Energy bounds for the spin-1 Heisenberg chain with Thue–Morse bonds

An infinite chain has spins Sₙ of length 1 (ħ = 1). A bond of type A adds Sₙ·Sₙ₊₁ to H, and one of type B adds 0.25 Sₙ·Sₙ₊₁. The letters are those of the infinite word that A → AB, B → BA generates. Bound the ground-state energy per site, e.

Bounds are rounded outwards (lower ones down, upper ones up). Gaps come from the printed bounds.

The word begins ABBABAABBAABABBABAABABBA. The letter counts transform by [[1, 1], [1, 1]], with leading eigenvalue 2, so A and B have frequencies 1/2 and 1/2. Counting longer words in the substituted ones gives theirs likewise. Share each term equally among the windows of three spins that hold it. H is the sum of the windows' operators, so e is at least the mean of their lowest levels.

bonds | frequency | operator | lowest level
AA | 1/6 | 0.5 S₁·S₂ + 0.5 S₂·S₃ | −1.5
AB | 1/3 | 0.5 S₁·S₂ + 0.125 S₂·S₃ | −1.04373
BA | 1/3 | 0.125 S₁·S₂ + 0.5 S₂·S₃ | −1.04373
BB | 1/6 | 0.125 S₁·S₂ + 0.125 S₂·S₃ | −0.375

So e ≥ −1.0084.

On four spins equal shares give −1.0156. Shares may depend on the word, if they still add up along the chain. These optimized and rounded ones do better:

bonds | frequency | operator | lowest level
AAB | 1/6 | 0.4 S₁·S₂ + 0.5 S₂·S₃ + 0.05 S₃·S₄ | −1.4261
ABA | 1/6 | 0.1 S₁·S₂ + 0.1 S₂·S₃ + 0.1 S₃·S₄ | −(2 + √7)/10 ≈ −0.4646
ABB | 1/6 | 0.1 S₁·S₂ + 0.2 S₂·S₃ + 0.05 S₃·S₄ | −0.5280
BAA | 1/6 | 0.1 S₁·S₂ + 0.5 S₂·S₃ + 0.4 S₃·S₄ | −1.5
BAB | 1/6 | 0.1 S₁·S₂ + 0.8 S₂·S₃ + 0.05 S₃·S₄ | −1.6395
BBA | 1/6 | 0.1 S₂·S₃ + 0.1 S₃·S₄ | −0.3

So e ≥ −0.9764.

On five spins equal shares give −0.9733. These optimized and rounded ones do better:

bonds | frequency | operator | lowest level
AABA | 1/12 | 0.16 S₁·S₂ + 0.2 S₂·S₃ + 0.04 S₃·S₄ + 0.04 S₄·S₅ | −0.6483
AABB | 1/12 | 0.16 S₁·S₂ + 0.24 S₂·S₃ + 0.14 S₃·S₄ + 0.03 S₄·S₅ | −0.8298
ABAA | 1/12 | 0.04 S₁·S₂ + 0.02 S₂·S₃ + 0.2 S₃·S₄ + 0.16 S₄·S₅ | −0.6295
ABAB | 1/12 | 0.04 S₁·S₂ + 0.04 S₂·S₃ + 0.46 S₃·S₄ + 0.07 S₄·S₅ | −1.0218
ABBA | 1/6 | 0 | 0
BAAB | 1/6 | 0.1 S₁·S₂ + 0.6 S₂·S₃ + 0.6 S₃·S₄ + 0.09 S₄·S₅ | −2.0285
BABA | 1/12 | 0.08 S₁·S₂ + 0.46 S₂·S₃ + 0.06 S₃·S₄ + 0.04 S₄·S₅ | −1.0366
BABB | 1/12 | 0.08 S₁·S₂ + 0.5 S₂·S₃ + 0.16 S₃·S₄ + 0.03 S₄·S₅ | −1.1780
BBAA | 1/12 | 0.02 S₁·S₂ + 0.12 S₂·S₃ + 0.24 S₃·S₄ + 0.16 S₄·S₅ | −0.7903
BBAB | 1/12 | 0.02 S₁·S₂ + 0.14 S₂·S₃ + 0.5 S₃·S₄ + 0.07 S₄·S₅ | −1.1348

So e ≥ −0.9439.

From above, cut the chain into blocks in symmetrized ground states, so that cut bonds average to zero. For example, open blocks have ground energies −2.000 for A, −0.500 for B, −3.387 for AAB, −4.044 for ABA, −2.570 for ABB and −2.323 for BAB. Optimized cuts give e ≤ −0.708 for blocks of up to 2 spins, −0.872 for 4, −0.892 for 6, −0.901 for 8 and −0.905 for 10. With up to six, the main blocks are AABAB (26% of the spins), ABAAB (16%) and BABAA (11%). After 10 substitutions A and B become blocks of 1024 and 1024 spins that tile the chain with the frequencies of A and B. On them, matrix-product states of bond dimension 16 have energies of at most −942.06 and −942.88, so the mean energy over the mean length gives e ≤ −0.920.

In the optimized lower bounds below, each window may pass to the next any operator on their common spins, which can beat the shares printed above. A gap is the distance to −0.920, as a fraction of |e| ≈ 0.920.

spins | words | equal shares | gap | optimized | gap | time
3 | 4 | −1.0084 | 9.6% | −1.0084 | 9.6% | 0.1 s
4 | 6 | −1.0156 | 10% | −0.973 | 5.8% | 0.3 s
5 | 10 | −0.9733 | 5.8% | −0.942 | 2.4% | 1 s
6 | 12 | −0.975 | 6.0% | −0.938 | 2.0% | 6 s

Hence −0.938 ≤ e ≤ −0.920. The lower bound comes from the optimized windows of six spins in this table, by a separate certificate that is not printed.